Ising model on the Shastry–Sutherland lattice: how to share the energy among clusters

The infinite Shastry–Sutherland lattice has sites (1,−2), (−2,−1), (2,1), (−1,2), repeated with periods (6,0) and (0,6), with metric R² = x² + y². Each site has a spin σ = ±1, and H = Σ J σᵢσⱼ − Σ h σᵢ, counting each pair once, with couplings labelled by symmetry class.

class | R² | example | pairs per site
1 | 8 | (4,−1) to (2,1) | 1/2
2 | 10 | (2,1) to (−1,2) | 2
3 | 20 | (−2,−1) to (2,1) | 1
5 | 34 | (1,−2) to (−4,1) | 2

Bound the ground-state energy per site, E₀, for (J₁, J₂, J₃, J₅, h) = (3, 2, 1, −1, 3), (4, 1, 1, 1, 7) and (−4, 1, 2, −2, 2).

With spatial averages M = ⟨σ⟩ and C = ⟨σᵢσⱼ⟩, the energy per site is E = (1/2)J₁C₁ + 2J₂C₂ + J₃C₃ + 2J₅C₅ − hM. If a cluster's energy ε averages to E over its symmetry images, then E₀ ≥ min ε. Equal shares divide each coefficient by the number of such terms in the cluster. Optimized shares, from a linear program, move weight between terms that are congruent under the lattice's symmetries. Consistent marginals also allow differences of congruent products that are not in H, which average to zero too. Every bound is checked exactly on all states. The clusters need not be nested, and a site's letter also stands for its value.

sites | cluster | terms in M, C₁, C₂, C₃, C₅ | states up to symmetry
5 | a (−2,−1), b (2,1), c (−1,2), d (1,4), e (4,5) | 5, 1, 4, 2, 2 | 20
8 | a (−1,−4), b (1,−2), c (−2,−1), d (4,−1), e (−4,1), f (2,1), g (−1,2), k (1,4) | 8, 4, 8, 2, 8 | 70
10 | a (−1,−4), b (5,−4), c (1,−2), d (7,−2), e (4,−1), f (2,1), g (−1,2), k (5,2), l (1,4), m (7,4) | 10, 5, 8, 4, 8 | 312
12 | a (2,−5), b (5,−4), c (1,−2), d (7,−2), e (−2,−1), f (4,−1), g (2,1), k (8,1), l (−1,2), m (5,2), o (1,4), p (4,5) | 12, 3, 16, 8, 8 | 1104

The 5-site cluster can be checked by hand. The table below lists its states up to symmetry, with their sums of the terms in M, C₁, C₂, C₃, C₅, and their energies.
For (3, 2, 1, −1, 3), equal shares for (M, C₁, C₂, C₃, C₅) are (−3/5, 3/2, 1, 1/2, −1), which gives ε₁ ≥ −61/10. Adding −(7/15)(ac + de) + (7/15)(bc + bd), which averages to 0, gives ε₁′ ≥ −31/6.
For (4, 1, 1, 1, 7), equal shares are (−7/5, 2, 1/2, 1/2, 1), which gives ε₂ ≥ −26/5. Adding (2/5)(a + e) − (3/5)(c + d) + (2/5)b, which averages to 0, gives ε₂′ ≥ −4.
For (−4, 1, 2, −2, 2), equal shares are (−2/5, −2, 1/2, 1, −2), which gives ε₃ ≥ −46/5. Adding (29/30)(ac + de) − (29/30)(bc + bd), which averages to 0, gives ε₃′ ≥ −16/3.

abcde | sums of its terms | 10ε₁ | 30ε₁′ | 10ε₂ | ε₂′ | 10ε₃ | 15ε₃′
+++++ | 5, 1, 4, 2, 2 | 15 | 45 | 0 | 0 | −40 | −60
++++− | 3, 1, 2, 0, 0 | 17 | 79 | −12 | −2 | −22 | −62
+++−+ | 3, −1, 0, 2, 0 | −23 | −69 | −52 | −4 | 28 | 42
+++−− | 1, −1, 2, 0, −2 | 19 | 29 | −44 | −4 | 66 | 128
++−+− | 1, −1, −2, 0, 2 | −61 | −155 | −24 | −2 | −34 | −80
++−−+ | 1, 1, −4, 2, −2 | −1 | −3 | −24 | 0 | 16 | 24
++−−− | −1, 1, −2, 0, 0 | 1 | −25 | 24 | 4 | −26 | −10
+−+++ | 3, 1, 0, −2, 2 | −33 | −155 | −12 | −2 | −92 | −80
+−++− | 1, 1, −2, 0, 0 | −11 | −61 | −4 | −2 | −34 | −22
+−+−+ | 1, −1, 0, −2, 0 | −31 | −93 | −44 | −4 | −4 | −6
+−+−− | −1, −1, 2, 0, −2 | 31 | 65 | −16 | −2 | 74 | 140
+−−+− | −1, −1, −2, 0, 2 | −49 | −119 | 4 | 0 | −26 | −68
+−−−+ | −1, 1, 0, −2, −2 | 31 | 149 | 4 | 2 | 4 | −52
+−−−− | −3, 1, 2, 0, 0 | 53 | 187 | 72 | 8 | 2 | −26
−+++− | 1, 1, 0, −2, −2 | 19 | 113 | −24 | −4 | −4 | −64
−++−− | −1, −1, 0, −2, 0 | −19 | −57 | −16 | −2 | 4 | 6
−+−−− | −3, 1, 0, −2, 2 | 3 | −47 | 72 | 8 | −68 | −44
−−++− | −1, 1, −4, 2, −2 | 11 | 33 | 4 | −2 | 24 | 36
−−+−− | −3, −1, 0, 2, 0 | 13 | 39 | 32 | 2 | 52 | 78
−−−−− | −5, 1, 4, 2, 2 | 75 | 225 | 140 | 14 | 0 | 0

For (3, 2, 1, −1, 3), take σ = −1 only where y ≡ 1, 5 mod 9 (12-site cell). Its moments (M, C₁, C₂, C₃, C₅) are (1/3, −1/3, −1/3, 1/3, 1/3), so E₀ ≤ −19/6. The table gives a lowest state of each cluster under equal shares, and its lower bounds. Gaps, in brackets, are relative to the ordering energy (a uniformly random configuration’s energy minus this one’s), 19/6. An entry “same” repeats the bound to its left.

sites | lowest state | equal | optimized | marginals
5 | ++−+− | −61/10 (93%) | −31/6 (63%) | same
8 | ++−−++−+ | −4 (26%) | −19/6 | same
10 | ++−++++−++ | −9/2 (42%) | −47/14 (6.0%) | −19/6
12 | ++++−−+++−−+ | −4 (26%) | −19/6 | same

So E₀ = −19/6. On 5 sites equal shares pick ++−+−, which, averaged over the cluster's symmetries, gives ⟨bc⟩ = 0 but ⟨ac⟩ = −1, although these are congruent. On 10 sites optimized shares still allow ++++−+−+−− (2/7), ++++−+−−+− (2/7), ++−−+++−−+ (2/7) and −++−−−++−− (1/7), which give ⟨bcd⟩ = 3/7 but ⟨abc⟩ = 1/7.

For (4, 1, 1, 1, 7), take σ = −1 only where x − y ≡ 1 mod 3 (4-site cell). Its moments are (1/2, 0, 0, 0, 0), so E₀ ≤ −7/2. Gaps, in brackets, are relative to the ordering energy, 7/2. Consistent marginals gain nothing over optimized shares on these clusters.

sites | lowest state | equal | optimized
5 | +++−+ | −26/5 (49%) | −4 (14%)
8 | ++++−−−+ | −15/4 (7.1%) | −7/2
10 | ++++−−++++ | −26/5 (49%) | −7/2
12 | +++−++−+++−+ | −5 (43%) | −7/2

So E₀ = −7/2. On 5 sites equal shares pick +++−+, which gives ⟨c⟩ = 0 but ⟨a⟩ = 1.

For (−4, 1, 2, −2, 2), take σ = −1 only where x − y ≡ 1, 3, 5, 11, 19 mod 24 (16-site cell). Its moments are (1/4, 1/2, 0, −1/2, 1/2), so E₀ ≤ −9/2. Gaps, in brackets, are relative to the ordering energy, 9/2. Consistent marginals gain nothing over optimized shares on these clusters.

sites | lowest state | equal | optimized
5 | +−+++ | −46/5 (104%) | −16/3 (19%)
8 | ++++++−+ | −5 (11%) | −9/2
10 | ++−++++−++ | −38/5 (69%) | −32/7 (1.6%)
12 | ++−++++++−++ | −22/3 (63%) | −9/2

So E₀ = −9/2.

The linear programs for the two largest clusters took 0.1 s on 10 sites and 0.5 s on 12 sites.